The order of the low levels of He₅⁸⁺ (flat bow tie, R = 1.25 bohr)

Two electrons move in the continuum around fixed nuclei: the equilateral triangles He(1)–He(2)–He(3) and He(1)–He(4)–He(5), of side R, point in opposite directions from He(1), in one plane, with He(2) on the same side as He(4), where R = 1.25. In atomic units Ĥ = h₁ + h₂ + 1/r₁₂, with h = −∇²/2 − 2/r_He(1) − 2/r_He(2) − 2/r_He(3) − 2/r_He(4) − 2/r_He(5). Energies omit the nuclear repulsion, 6·4/1.25 + 2·4/2.165 + 2·4/2.5 ≈ 26.095. The point group is D2h, with He(1) at (0, 0, 0) and He(2) at (−1.08, 0.63, 0) and the others placed by symmetry. Levels are numbered 1¹Ag, 2¹Ag, … in each sector. How much of their order can be proved?

Bounds are rounded outwards (lower ones down, upper ones up). Gaps come from the printed numbers.

The states of h below −2.79 are counted by the eigenvalues above 1 of its Birman–Schwinger kernel. Expanding that in 1925 Sturmians, with a bound on the rest, shows that eigenvalue number 21 is at most 0.957, so there are only 20: 5×ag + 4×b₃u + 3×b₂u + 2×b₁g + 3×b₁u + b₂g + b₃g + au. Gaussian orbitals |i⟩ approximate those, and ag + b₂g + b₃u + b₂u more allow for correlation. Bounds on their residuals prove h ≥ Σ eᵢ|i⟩⟨i| − 2.79(1 − P), where P projects on all 24. These are the main ones used below, with their radius about the centre of charge, their mean inverse distance from each kind of centre (which shows where they sit) and their e:

orbital | √⟨r²⟩ | ⟨1/r_He(1)⟩ | ⟨1/r_He(2)⟩ | e
1ag | 0.859 | 1.91 | 0.87 | −8.547
1b₃u | 1.26 | 0.92 | 1.02 | −7.339
1b₂u | 1.30 | 0.90 | 0.94 | −6.315
2ag | 1.31 | 1.43 | 0.94 | −6.162
1b₁g | 1.4 | 0.78 | 1.03 | −5.842
1b₁u | 1.3 | 0.97 | 0.67 | −5.232
3ag | 1.7 | 0.80 | 0.62 | −4.288
1b₂g | 1.6 | 0.70 | 0.66 | −4.209

Without repulsion a configuration has its bare energy, the sum of its e. A state with an electron outside P is only known to lie above −8.547 − 2.79 = −11.337, a ceiling on every bound from these orbitals. Bazley's projection restores part of the repulsion: by Cauchy–Schwarz, 1/r₁₂ is at least the operator that is (Q r₁₂ Q)⁻¹ on a set Q of configurations and 0 elsewhere, so that replacement lowers every level. Here Q holds all 576 products, and the true Ĥ in the same space gives upper bounds (41 s). Each gap is relative to the level's distance below the one-electron ion at −8.545.

level | leading configuration (uncertified) | its bare energy | lower | upper | gap
1¹Ag | (1ag)² 96% | −8.547 − 8.547 = −17.094 | −16.055 | −15.985 | 0.94%
1³B₃u | 1ag 1b₃u 99% | −8.547 − 7.339 = −15.886 | −15.233 | −15.220 | 0.19%
1¹B₃u | 1ag 1b₃u 98% | −8.547 − 7.339 = −15.886 | −14.914 | −14.841 | 1.2%
1³B₂u | 1ag 1b₂u 99% | −8.547 − 6.315 = −14.862 | −14.179 | −14.156 | 0.41%
1¹B₂u | 1ag 1b₂u 96% | −8.547 − 6.315 = −14.862 | −14.026 | −13.961 | 1.2%
2¹Ag | (1b₃u)² 72% | −7.339 − 7.339 = −14.678 | −14.010 | −13.951 | 1.1%
1³Ag | 1ag 2ag over 99% | −8.547 − 6.162 = −14.709 | −13.997 | −13.960 | 0.68%
1³B₁g | 1ag 1b₁g 98% | −8.547 − 5.842 = −14.389 | −13.720 | −13.688 | 0.62%
1¹B₁g | 1ag 1b₁g 87% | −8.547 − 5.842 = −14.389 | −13.707 | −13.669 | 0.74%
3¹Ag | 1ag 2ag 72% | −8.547 − 6.162 = −14.709 | −13.609 | −13.441 | 3.4%
1³B₁u | 1ag 1b₁u 99% | −8.547 − 5.232 = −13.779 | −13.077 | −13.042 | 0.78%
2³B₁g | 1b₃u 1b₂u 98% | −7.339 − 6.315 = −13.654 | −13.017 | −12.993 | 0.54%
1¹B₁u | 1ag 1b₁u 97% | −8.547 − 5.232 = −13.779 | −12.961 | −12.879 | 1.9%
2³B₃u | 1b₃u 2ag 99% | −7.339 − 6.162 = −13.501 | −12.910 | −12.884 | 0.60%
2¹B₁g | 1b₃u 1b₂u 83% | −7.339 − 6.315 = −13.654 | −12.817 | −12.704 | 2.7%
2¹B₃u | 1b₃u 2ag 93% | −7.339 − 6.162 = −13.501 | −12.611 | −12.521 | 2.3%
2³B₂u | 1b₃u 1b₁g 96% | −7.339 − 5.842 = −13.181 | −12.605 | −12.580 | 0.62%
2¹B₂u | 1b₃u 1b₁g 78% | −7.339 − 5.842 = −13.181 | −12.409 | −12.329 | 2.1%
2³Ag | 1ag 3ag 99% | −8.547 − 4.288 = −12.835 | −12.228 | −12.197 | 0.85%
4¹Ag | 1ag 3ag 87% | −8.547 − 4.288 = −12.835 | −12.203 | −12.155 | 1.3%
1¹B₂g | 1ag 1b₂g 75% | −8.547 − 4.209 = −12.756 | −12.177 | −12.157 | 0.55%
1³B₂g | 1ag 1b₂g 91% | −8.547 − 4.209 = −12.756 | −12.154 | −12.129 | 0.70%

The same calculation puts every other level at −11.959 or above, so exactly 12·1 + 10·3 = 42 states lie lower, counting each level's spin and spatial degeneracy. The proved order is 1¹Ag < 1³B₃u < 1¹B₃u < 1³B₂u < {1¹B₂u, 2¹Ag, 1³Ag} < {1³B₁g, 1¹B₁g} < 3¹Ag < 1³B₁u < 2³B₁g < {1¹B₁u, 2³B₃u} < 2¹B₁g < {2¹B₃u, 2³B₂u} < 2¹B₂u < {2³Ag, 4¹Ag, 1¹B₂g} < 1³B₂g, with chains of overlapping enclosures in braces. Within braces, 2³Ag lies below 1¹B₂g. Repulsion puts 1¹B₁g below 3¹Ag, although 1ag 1b₁g starts 0.320 above 1ag 2ag.

Separate Temple–Lehmann bounds with correlated Gaussians narrow 1¹Ag to [−15.993853, −15.993596], 1³B₃u to [−15.221470, −15.221300], 1¹B₃u to [−14.851931, −14.851609], 2¹Ag to [−13.9606, −13.9594] and 3¹Ag to [−13.4715, −13.4699]. That also proves that 1¹B₂u lies below 2¹Ag.

Where one configuration makes up at least half of both a triplet and a singlet of the same symmetry, the best of these enclosures test Hund's rule. The means are those of the pure configuration in each spin:

configuration | levels | ⟨r₁₂⟩ | ⟨1/r₁₂⟩ | singlet − triplet | lower level
1ag 1b₃u | 1³B₃u, 1¹B₃u | 1.67, 1.15 | 0.684, 1.11 | [0.369369, 0.369861] | triplet
1ag 1b₂u | 1³B₂u, 1¹B₂u | 1.58, 1.31 | 0.727, 0.982 | [0.130, 0.218] | triplet
1ag 2ag | 1³Ag, 3¹Ag | 1.49, 1.35 | 0.759, 1.17 | [0.4885, 0.5271] | triplet
1ag 1b₁g | 1³B₁g, 1¹B₁g | 1.58, 1.53 | 0.718, 0.857 | [−0.019, 0.051] | undecided
1ag 1b₁u | 1³B₁u, 1¹B₁u | 1.53, 1.34 | 0.758, 0.961 | [0.081, 0.198] | triplet
1b₃u 1b₂u | 2³B₁g, 2¹B₁g | 1.72, 1.61 | 0.667, 0.932 | [0.176, 0.313] | triplet
1b₃u 2ag | 2³B₃u, 2¹B₃u | 2.02, 1.25 | 0.615, 1.07 | [0.273, 0.389] | triplet
1b₃u 1b₁g | 2³B₂u, 2¹B₂u | 1.93, 1.53 | 0.618, 1.01 | [0.171, 0.276] | triplet
1ag 3ag | 2³Ag, 4¹Ag | 1.76, 1.73 | 0.652, 0.742 | [−0.006, 0.073] | undecided
1ag 1b₂g | 1³B₂g, 1¹B₂g | 1.75, 1.73 | 0.661, 0.721 | [−0.048, −0.003] | singlet